The cost of spin 13 in Xe¹²⁺

In atomic units and in the continuum, 42 electrons around a fixed charge 54 have H = Σ (pᵢ²/2 − 54/rᵢ) + Σ 1/rᵢⱼ, with 861 pairs. E is the lowest energy, and E′ the lowest with 34 spins up and 8 down (total spin at least 13). Bound Δ = E′ − E.

Final and intermediate bounds are rounded outwards (lower ones down, upper ones up), with their coefficients rounded in the safe direction. Percentages come from the printed numbers.

1. Bare shells. Each spin has n² places at −1458/n². Freely filled, the shells hold 2, 8, 18, 14. At spin 13 they hold 1, 4, 9, 16, 4 up and 1, 4, 3 down. Without repulsion,
E ≥ −1458·(2 + 8/4 + 18/9 + 14/16) = −40095/4 ≥ −10024,
E′ ≥ −1458·(2 + 8/4 + 12/9 + 16/16 + 4/25) ≥ −9468.

2. Screened shells. Let v = δ/(e^(δr) − 1). Lowering the centrifugal 1/r² to v² + δv makes −54v solvable (Eckart), with levels −(54/n − nδ/2)²/2 for all ℓ < n. Once n²δ ≥ 108 a level counts as 0, which is higher. The two fillings give at least
S = −(54 − δ/2)² − 4(27 − δ)² − 9(18 − 3δ/2)² − 7(27/2 − 2δ)² = −40095/4 + 1134δ − 105δ²/2;
S′ = −(54 − δ/2)² − 4(27 − δ)² − 6(18 − 3δ/2)² − 8(27/2 − 2δ)² = −9234 + 1026δ − 199δ²/4, if δ ≥ 4.32, which unbinds n = 5 and leaves 4 of the 42 at zero energy.
A cloud with potential Q(1/r − v) turns p²/2 − 54/r into Q/54 of the screened operator plus 1 − Q/54 of the bare one, and each is filled separately.

3. Onsager's inequality. The kernel (1 − e^(−μr))/r < 1/r is positive definite, and completing its square about a potential u(r)/r with u(0) = 0 gives Σ 1/rᵢⱼ ≥ Σ u(rᵢ)/rᵢ − ½∫(u′² + u″²/μ²)dr − 21μ. For u = Q(1 − rv) the integral term is Q²(δ + δ³/(5μ²))(15 − π²)/36, and (15 − π²)/36 < 1/7. Here and below, the rows show each energy's best Q from a scan of integers, and one other.
Q = 42, μ = 1.7δ: E ≥ (7/9)S − (2/9)·10024 − (1764/7 + 1764/(35·1.7²) + 42·1.7/2)δ ≥ −10024 + 576.8δ − 40.84δ², at least −7988 for δ = 7.1.
Q = 48, μ = 1.8δ: E ≥ (8/9)S − (1/9)·10024 − (2304/7 + 2304/(35·1.8²) + 42·1.8/2)δ ≥ −10024 + 620.7δ − 46.67δ², at least −7961 for δ = 6.6.
Q = 42, μ = 1.7δ: E′ ≥ (7/9)S′ − (2/9)·9468 − (1764/7 + 1764/(35·1.7²) + 42·1.7/2)δ ≥ −9286 + 492.8δ − 38.70δ², at least −7718 for δ = 6.4.
Q = 46, μ = 1.8δ: E′ ≥ (23/27)S′ − (4/27)·9468 − (2116/7 + 2116/(35·1.8²) + 42·1.8/2)δ ≥ −9269 + 515.2δ − 42.38δ², at least −7704 for δ = 6.1.

4. Trial states. For this bound, take the fillings 1s² 2p⁶ 2s² 3d¹⁰ 3s² 3p⁶ 4f¹⁴ and 1s² 2p⁶ 2s² 3d⁸ 3s¹ 3p³ 4f⁷ 4s¹ 4p³ 4d⁵ 5g⁴, which needn't be the atom's own. Average over determinants and drop exchange. By Newton's theorem each pair repels by at most ⟨1/r⟩ of its later member, so each subshell sees a point charge Z* and can be hydrogenic. Within a nodeless one there is a further factor 1 − C(4n, 2n)/16ⁿ, at most 5/8 for 1s, 0.73 for 2p, 0.78 for 3d, 0.81 for 4f and 0.83 for 5g. Some combination of hydrogenic 3d and 4d is orthogonal to the 3d already chosen, and serves as 4d with energy at most −Z*²/32; likewise for 2s, 3s, 3p, 4s and 4p.
1s²: Z* = 54 − 5/16 = 53.6875, energy −2·53.6875²/2 ≤ −2882
2p⁶: Z* = 54 − 2 − 2.5·0.73 = 50.175, energy −6·50.175²/8 ≤ −1888
2s²: Z* = 54 − 8 − 0.5 = 45.5, energy −2·45.5²/8 ≤ −517
3d¹⁰: Z* = 54 − 10 − 4.5·0.78 = 40.49, energy −10·40.49²/18 ≤ −910
3s²: Z* = 54 − 20 − 0.5 = 33.5, energy −2·33.5²/18 ≤ −124
3p⁶: Z* = 54 − 22 − 2.5 = 29.5, energy −6·29.5²/18 ≤ −290
4f¹⁴: Z* = 54 − 28 − 6.5·0.81 = 20.735, energy −14·20.735²/32 ≤ −188
The sum gives E ≤ −6799.
1s²: Z* = 54 − 5/16 = 53.6875, energy −2·53.6875²/2 ≤ −2882
2p⁶: Z* = 54 − 2 − 2.5·0.73 = 50.175, energy −6·50.175²/8 ≤ −1888
2s²: Z* = 54 − 8 − 0.5 = 45.5, energy −2·45.5²/8 ≤ −517
3d⁸ (5↑, 3↓): Z* = 54 − 10 − 3.5·0.78 = 41.27, energy −8·41.27²/18 ≤ −756
3s¹ (1↑, 0↓): Z* = 54 − 18 = 36, energy −36²/18 = −72
3p³ (3↑, 0↓): Z* = 54 − 19 − 1 = 34, energy −3·34²/18 ≤ −192
4f⁷ (7↑, 0↓): Z* = 54 − 22 − 3·0.81 = 29.57, energy −7·29.57²/32 ≤ −191
4s¹ (1↑, 0↓): Z* = 54 − 29 = 25, energy −25²/32 ≤ −19
4p³ (3↑, 0↓): Z* = 54 − 30 − 1 = 23, energy −3·23²/32 ≤ −49
4d⁵ (5↑, 0↓): Z* = 54 − 33 − 2 = 19, energy −5·19²/32 ≤ −56
5g⁴ (4↑, 0↓): Z* = 54 − 38 − 1.5·0.83 = 14.755, energy −4·14.755²/50 ≤ −17
The sum gives E′ ≤ −6639.

Result: Δ ≥ 6799 − 7704 = −905 and Δ ≤ 7961 − 6639 = 1322. The first says less than the trivial Δ ≥ 0, so these bounds don't exclude spin 13 from the ground state. The interval from 0 to 1322 is 238% as wide as the bare value of Δ, which step 1 puts at 10024 − 9468 = 556. A numerical mean field gives −7185 and −6970, so Δ ≈ 215 (uncertified).

Second case. The cost of spin 13 in Tb²³⁺. 42 electrons around a fixed charge 65 have H = Σ (pᵢ²/2 − 65/rᵢ) + Σ 1/rᵢⱼ, with 861 pairs.

1. Bare shells. Each spin has n² places at −4225/(2n²). Freely filled, the shells hold 2, 8, 18, 14. At spin 13 they hold 1, 4, 9, 16, 4 up and 1, 4, 3 down. Without repulsion,
E ≥ −(4225/2)·(2 + 8/4 + 18/9 + 14/16) = −232375/16 ≥ −14524,
E′ ≥ −(4225/2)·(2 + 8/4 + 12/9 + 16/16 + 4/25) = −82303/6 ≥ −13718.

2. Screened shells. The two fillings give at least
S = −(65 − δ/2)² − 4(65/2 − δ)² − 9(65/3 − 3δ/2)² − 7(65/4 − 2δ)² = −232375/16 + 1365δ − 105δ²/2;
S′ = −(65 − δ/2)² − 4(65/2 − δ)² − 6(65/3 − 3δ/2)² − 8(65/4 − 2δ)² = −80275/6 + 1235δ − 199δ²/4, if δ ≥ 5.2, which unbinds n = 5 and leaves 4 of the 42 at zero energy.

3. Onsager's inequality. The kernel (1 − e^(−μr))/r < 1/r is positive definite, and completing its square about a potential u(r)/r with u(0) = 0 gives Σ 1/rᵢⱼ ≥ Σ u(rᵢ)/rᵢ − ½∫(u′² + u″²/μ²)dr − 21μ.
Q = 42, μ = 1.7δ: E ≥ (42/65)S − (23/65)·14524 − (1764/7 + 1764/(35·1.7²) + 42·1.7/2)δ ≥ −14524 + 576.8δ − 33.93δ², at least −12073 for δ = 8.5.
Q = 48, μ = 1.8δ: E ≥ (48/65)S − (17/65)·14524 − (2304/7 + 2304/(35·1.8²) + 42·1.8/2)δ ≥ −14524 + 620.7δ − 38.77δ², at least −12040 for δ = 8.
Q = 42, μ = 1.7δ: E′ ≥ (42/65)S′ − (23/65)·13718 − (1764/7 + 1764/(35·1.7²) + 42·1.7/2)δ ≥ −13500 + 492.8δ − 32.15δ², at least −11612 for δ = 7.7.
Q = 47, μ = 1.8δ: E′ ≥ (47/65)S′ − (18/65)·13718 − (2209/7 + 2209/(35·1.8²) + 42·1.8/2)δ ≥ −13473 + 520.1δ − 35.98δ², at least −11594 for δ = 7.2.

4. Trial states.
1s²: Z* = 65 − 5/16 = 64.6875, energy −2·64.6875²/2 ≤ −4184
2p⁶: Z* = 65 − 2 − 2.5·0.73 = 61.175, energy −6·61.175²/8 ≤ −2806
2s²: Z* = 65 − 8 − 0.5 = 56.5, energy −2·56.5²/8 ≤ −798
3d¹⁰: Z* = 65 − 10 − 4.5·0.78 = 51.49, energy −10·51.49²/18 ≤ −1472
3s²: Z* = 65 − 20 − 0.5 = 44.5, energy −2·44.5²/18 ≤ −220
3p⁶: Z* = 65 − 22 − 2.5 = 40.5, energy −6·40.5²/18 ≤ −546
4f¹⁴: Z* = 65 − 28 − 6.5·0.81 = 31.735, energy −14·31.735²/32 ≤ −440
The sum gives E ≤ −10466.
1s²: Z* = 65 − 5/16 = 64.6875, energy −2·64.6875²/2 ≤ −4184
2p⁶: Z* = 65 − 2 − 2.5·0.73 = 61.175, energy −6·61.175²/8 ≤ −2806
2s²: Z* = 65 − 8 − 0.5 = 56.5, energy −2·56.5²/8 ≤ −798
3d⁸ (5↑, 3↓): Z* = 65 − 10 − 3.5·0.78 = 52.27, energy −8·52.27²/18 ≤ −1214
3s¹ (1↑, 0↓): Z* = 65 − 18 = 47, energy −47²/18 ≤ −122
3p³ (3↑, 0↓): Z* = 65 − 19 − 1 = 45, energy −3·45²/18 ≤ −337
4f⁷ (7↑, 0↓): Z* = 65 − 22 − 3·0.81 = 40.57, energy −7·40.57²/32 ≤ −360
4s¹ (1↑, 0↓): Z* = 65 − 29 = 36, energy −36²/32 ≤ −40
4p³ (3↑, 0↓): Z* = 65 − 30 − 1 = 34, energy −3·34²/32 ≤ −108
4d⁵ (5↑, 0↓): Z* = 65 − 33 − 2 = 30, energy −5·30²/32 ≤ −140
5g⁴ (4↑, 0↓): Z* = 65 − 38 − 1.5·0.83 = 25.755, energy −4·25.755²/50 ≤ −53
The sum gives E′ ≤ −10162.

Result: Δ ≥ 10466 − 11594 = −1128 and Δ ≤ 12040 − 10162 = 1878. The first says less than the trivial Δ ≥ 0, so these bounds don't exclude spin 13 from the ground state. The interval from 0 to 1878 is 233% as wide as the bare value of Δ, which step 1 puts at 14524 − 13718 = 806. A numerical mean field gives −11002 and −10617, so Δ ≈ 385 (uncertified).